Pairing of 8 active protons in the orbits above ⁷⁸Ni: quasi-spin bounds

Above a frozen core, the model keeps four levels (f5/2, p3/2, p1/2, g9/2) at ε = 0, 1.1, 2.5, 4 MeV, with room for Ω = 3, 2, 1, 5 time-reversed pairs. All 8 protons are paired (seniority 0). With p_j pairs in level j, and S₊ = Σ S_j₊ creating a pair in any state,
H = 2.2 p₂ + 5 p₃ + 8 p₄ − G S₊S₋, G = 1 MeV.
Bound the lowest energy E in this sector.

Bounds are rounded outwards (lower ones down, upper ones up), and the terms that go into them to the safe side. Gaps come from the printed numbers, unless stated otherwise.

The levels are quasi-spins 3/2, 1, 1/2, 5/2, with S_j₊S_j₋ = p_j(Ω_j − p_j + 1). The Fermi sea p = (3, 1, 0, 0) gives E ≤ 2.2 − 1·(3·1 + 1·2) = −2.8. The total quasi-spin is ≤ 11/2, so its Casimir gives S₊S₋ ≤ 4·8 = 32 and E ≥ 2.2 − 1·32 = −29.8. The state φ that attains 32 fills each level to 4/11, and has energy (4/11)·49.4 − 32 ≤ −14.03.

Pair vibrations (RPA). Close the lowest two levels, with five pairs and energy 4.4. Let b = S_j₋/√Ω_j above and S_j₊/√Ω_j below. Then b†b is at most the number of excitations and [b, b†] ≤ 1, so Bogoliubov's sum of squares for true bosons, if stable, still bounds H from below. Give the bosons the coupling 0.23, and bound the other 0.77 of G by the Casimir. The modes solve
3/z + 2/(z − 2.2) + 1/(5 − z) + 5/(8 − z) = 1/0.23.
At z = 3.325 the left side is at most 0.9023 + 1.7778 + 0.5971 + 1.0696 < 1/0.23, so this chemical potential is stable, and the roots below that are ≤ 0.636 and 3.325. Their shifts from the closed levels give the zero-point energy, and the missing pair counts at the chemical potential, so E ≥ 4.4 − 3.325 − (0.636 − 0) − (3.325 − 2.2) − 0.77·32 ≥ −25.33.

Schur complement. The state φ draws 4 of 11 places without replacement, so its energy variance is (4·7/10)·[354.68/11 − (49.4/11)²] ≤ 33.812. Orthogonal to φ the quasi-spin is ≤ 9/2, so S₊S₋ ≤ 3·7 and H ≥ 2.2 − 1·21 = −18.8. With φ's energy rounded down, the lower root of (−14.037 − E)(−18.8 − E) = 33.812 gives E ≥ −22.71.

Barta. No off-diagonal element of H is positive, so E is at least the least local energy Hψ/ψ of any ψ > 0. With the amplitude Π x_j^p_j on each placement of the 4 pairs, Hψ/ψ = Σ 2ε_j p_j − G[4 + (Σ p_j/x_j)(Σ (Ω_j − p_j) x_j)]. For x = 1, 0.769, 0.598, 0.487, the five lowest of the 20 fillings p and the highest are
(0, 0, 0, 4): 32 − 1·(4 + 8.214·5.623) ≥ −18.19
(0, 0, 1, 3): 29 − 1·(4 + 7.833·5.512) ≥ −18.18
(2, 2, 0, 0): 4.4 − 1·(4 + 4.601·4.033) ≥ −18.16
(3, 1, 0, 0): 2.2 − 1·(4 + 4.301·3.802) ≥ −18.16
(1, 2, 1, 0): 9.4 − 1·(4 + 5.2731·4.435) ≥ −17.99
(2, 0, 0, 2): 16 − 1·(4 + 6.107·4.597) ≥ −16.08
So E ≥ −18.19.

Two-level pieces. Write H as a sum of three pieces, each with one step of the spectrum and a share of G, so that E is at least the sum of their minima. With q pairs above level k, a piece is tridiagonal in q, for two quasi-spins that Perron–Frobenius makes maximal.
k | piece | quasi-spins | q | lowest ≥
1 | 2.2 q − 0.27 S₊S₋ | 3/2, 4 | 1 to 4 | −3.217
2 | 2.8 q − 0.36 S₊S₋ | 5/2, 3 | 0 to 4 | −6.802
3 | 3 q − 0.37 S₊S₋ | 3, 5/2 | 0 to 4 | −7.859
Piece 1 has diagonal (−0.77, −0.46, 0.93, 3.4) and off-diagonal −0.27·(√42, √72, √60). Shifted by 3.217, its pivots are 2.45, 1.51, 0.661, 0.0015 > 0.
Piece 2 has diagonal (−2.88, −2.6, −0.88, 2.28, 6.88) and off-diagonal −0.36·(√48, √90, √96, √60). Shifted by 6.802, its pivots are 3.92, 2.62, 1.46, 0.578, 0.23 > 0.
Piece 3 has diagonal (−4.44, −3.29, −0.66, 3.45, 9.04) and off-diagonal −0.37·(√60, √96, √90, √48). Shifted by 7.859, its pivots are 3.42, 2.17, 1.13, 0.434, 1.7 > 0.
Summing all three, E ≥ −17.88.

The projected BCS state (S₁₊ + 0.8 S₂₊ + 0.61 S₃₊ + 0.47 S₄₊)⁴|0⟩/4! has a squared norm of about 19.3, the t⁴ coefficient of (1 + t)³ (1 + 0.64 t)² (1 + 0.3721 t) (1 + 0.2209 t)⁵. It has ⟨p⟩ ≈ 1.74, 0.913, 0.314, 1.03 and, from unrounded values, Σ 2ε_j⟨p_j⟩ ≤ 11.82182 and ⟨S₊S₋⟩ ≥ 28.93719, so E ≤ 11.82182 − 1·28.93719 ≤ −17.1153. Barta's least and greatest local energies Hψ/ψ for a converged ψ > 0 (20 components, 9 ms) give −17.1221 ≤ E ≤ −17.1220, with ⟨p⟩ ≈ 1.74, 0.915, 0.313, 1.03. That upper bound is a gain of 14.322 MeV on the sea, of which this projected state misses 0.047%.

The column G = 1 gives the gap from each lower bound above to −17.1220, as a share of that gain. The other two use their own gains, and retuned, unrounded bounds.
method | G = 0.25 | G = 1 | G = 4 | time
Casimir | 839% | 89% | 16% | <1 ms
bosons | 216% | 57% | 11% | 50 ms
Schur | 765% | 39% | 0.41% | <1 ms
Barta | 104% | 7.5% | 0.32% | 20 ms
two-level pieces | 142% | 5.3% | 0.20% | 10 ms